Classical spins with Kitaev and single-ion terms on the square-octagon lattice, with J₁, J₂, K₂ and A

The infinite square-octagon lattice consists of the integer points (x, y) with exactly one coordinate divisible by 3, with metric R² = x² + y². Each site has a classical unit vector S in three dimensions, and each pair of class 1 has the energy J₁ S·S′ and each pair of class 2 has the energy J₂ S·S′ + K₂ S_γS′_γ. For the separation (x, y) from S to S′, n is the shortest integer vector along (x, y, 0), and γ is the axis on which n vanishes. Each site adds A S_z².

class | R² | example | pairs per site
1 | 1 | (1,0) to (2,0) | 1/2
2 | 2 | (1,0) to (0,1) | 1

Bound the ground-state energy per site, E₀, for (J₁, J₂, K₂, A) = (−4, −2, −3, −2), (5, −1, 1, −1), (5, 2, 2, 3) and (−2, −3, −3, 3).

Lower bounds given as decimals are rounded down. Gaps come from the printed bounds.

The Luttinger–Tisza method relaxes |S| = 1 on every site to ⟨|S|²⟩ = 1 on average. The energy is then a quadratic form in Fourier modes, so E₀ ≥ min λ(k), where λ is the lowest eigenvalue of Λ = ½ Σ M e^(ik·r), summed over the separations r from one sublattice to another, with M the matrix of a bond S·MS′ (and twice the single-ion matrix at r = 0). Here k·r = ux + vy, and the sublattices are those of (0,1), (1,0), (0,2) and (2,0). The nonzero upper entries are
Λ(1x,2x) = Λ(1y,2y) = (1/2)J₂ e^(i(u−v))
Λ(1x,3x) = Λ(1y,3y) = Λ(1z,3z) = (1/2)J₁ e^(iv)
Λ(1x,4x) = Λ(1y,4y) = Λ(2x,3x) = Λ(2y,3y) = (1/2)J₂ e^(i(−u−v))
Λ(1z,1z) = Λ(2z,2z) = Λ(3z,3z) = Λ(4z,4z) = A
Λ(1z,2z) = (1/2)J₂ e^(i(u−v)) + (1/2)K₂ e^(i(u−v))
Λ(1z,4z) = Λ(2z,3z) = (1/2)J₂ e^(i(−u−v)) + (1/2)K₂ e^(i(−u−v))
Λ(2x,4x) = Λ(2y,4y) = Λ(2z,4z) = (1/2)J₁ e^(iu)
Λ(3x,4x) = Λ(3y,4y) = (1/2)J₂ e^(i(−u+v))
Λ(3z,4z) = (1/2)J₂ e^(i(−u+v)) + (1/2)K₂ e^(i(−u+v))

Symmetric points of the zone, with some exact eigenvalues, are:
k₁ = (0°, 0°): (J₁ − 2J₂)/2 (×2), −J₁/2 (×4), (J₁ − 2J₂ − 2K₂ + 2A)/2, (2A − J₁)/2 (×2), (J₁ + 2J₂)/2 (×2), (J₁ + 2J₂ + 2K₂ + 2A)/2
k₂ = (60°, 0°): −J₁/2 (×2), J₁/2 (×2), (2A − J₁)/2, (J₁ + 2A)/2, and six more
k₃ = (60°, 60°): (−J₁ − 2J₂)/2 (×2), (2A − J₁ − 2J₂ − 2K₂)/2, J₁/2 (×4), (2J₂ − J₁)/2 (×2), (J₁ + 2A)/2 (×2), (2J₂ + 2K₂ + 2A − J₁)/2

For (−4, −2, −3, −2), the largest singular value of M is 4 in class 1 and 5 in class 2, and the single-ion term is at least −2, so term by term E₀ ≥ −(1/2)·4 − 5 − 2 = −9.
In floating point, λ = −9, −7.3852, −5 at the symmetric points. The least found is −9, at k₁.
Parallel spins along (0,0,−1) have energies per site, coupling by coupling, of (−2, −2, −3, −2) and E = −9. So E₀ = −9.

For (5, −1, 1, −1), the largest singular value of M is 5 in class 1 and 1 in class 2, and the single-ion term is at least −1, so term by term E₀ ≥ −(1/2)·5 − 1 − 1 = −9/2.
Here λ = −7/2, −7/2, −7/2 at the symmetric points. The least found is −7/2, at every k sampled. A grid of N steps along each reciprocal period misses at most B(2π/N)²/8, where B sums bounds on Λ's second derivatives in those phases. With B = 7/9, the grids N = 8, 64, 256 (refined only where needed, in interval arithmetic) each have the least λ = −7/2, and so prove E₀ ≥ −3.560, −3.5010, −3.5001, in 10 s.
Collinear spins with periods (3,0), (0,3), pointing along [0,0,1] at (1,0), (0,1); [0,0,−1] at (2,0), (0,2), have energies (−5/2, 0, 0, −1) and E = −7/2. So −3.5001 ≤ E₀ ≤ −7/2. Relative to the size of the upper bound, the gaps were 29% (terms) and 0.0029% (Luttinger–Tisza, all from the grid and rounding).

For (5, 2, 2, 3), the largest singular value of M is 5 in class 1 and 4 in class 2, and the single-ion term is at least 0, so term by term E₀ ≥ −(1/2)·5 − 4 = −13/2.
Here λ = −5/2, −3.2016, −9/2 at the symmetric points. The least found is −9/2, at k₃. With B = 13/9, the grids N = 8, 64, 8192 each have the least λ = −9/2, and so prove E₀ ≥ −4.62, −4.5018, −4.5001, in 0.1 s.
Collinear spins with periods (3,3), (3,−3), pointing along [−1,0,0] at (1,0), (0,2), (−1,0), (3,1); [1,0,0] at (0,1), (2,0), (0,−1), (4,0), have energies (−5/2, −2, 0, 0) and E = −9/2. So −4.5001 ≤ E₀ ≤ −9/2. The gaps were 44% (terms) and 0.0022% (Luttinger–Tisza, all from the grid and rounding).

For (−2, −3, −3, 3), the largest singular value of M is 2 in class 1 and 6 in class 2, and the single-ion term is at least 0, so term by term E₀ ≥ −(1/2)·2 − 6 = −7.
Here λ = −4, −3.1623, −2 at the symmetric points. The least found is −4, at k₁. With B = 14/9, the grids N = 8, 64, 8192 each have the least λ = −4, and so prove E₀ ≥ −4.12, −4.0019, −4.0001, in 0.1 s.
Parallel spins along (0,0,1) have energies (−1, −3, −3, 3) and E = −4. So −4.0001 ≤ E₀ ≤ −4. The gaps were 75% (terms) and 0.0025% (Luttinger–Tisza, all from the grid and rounding).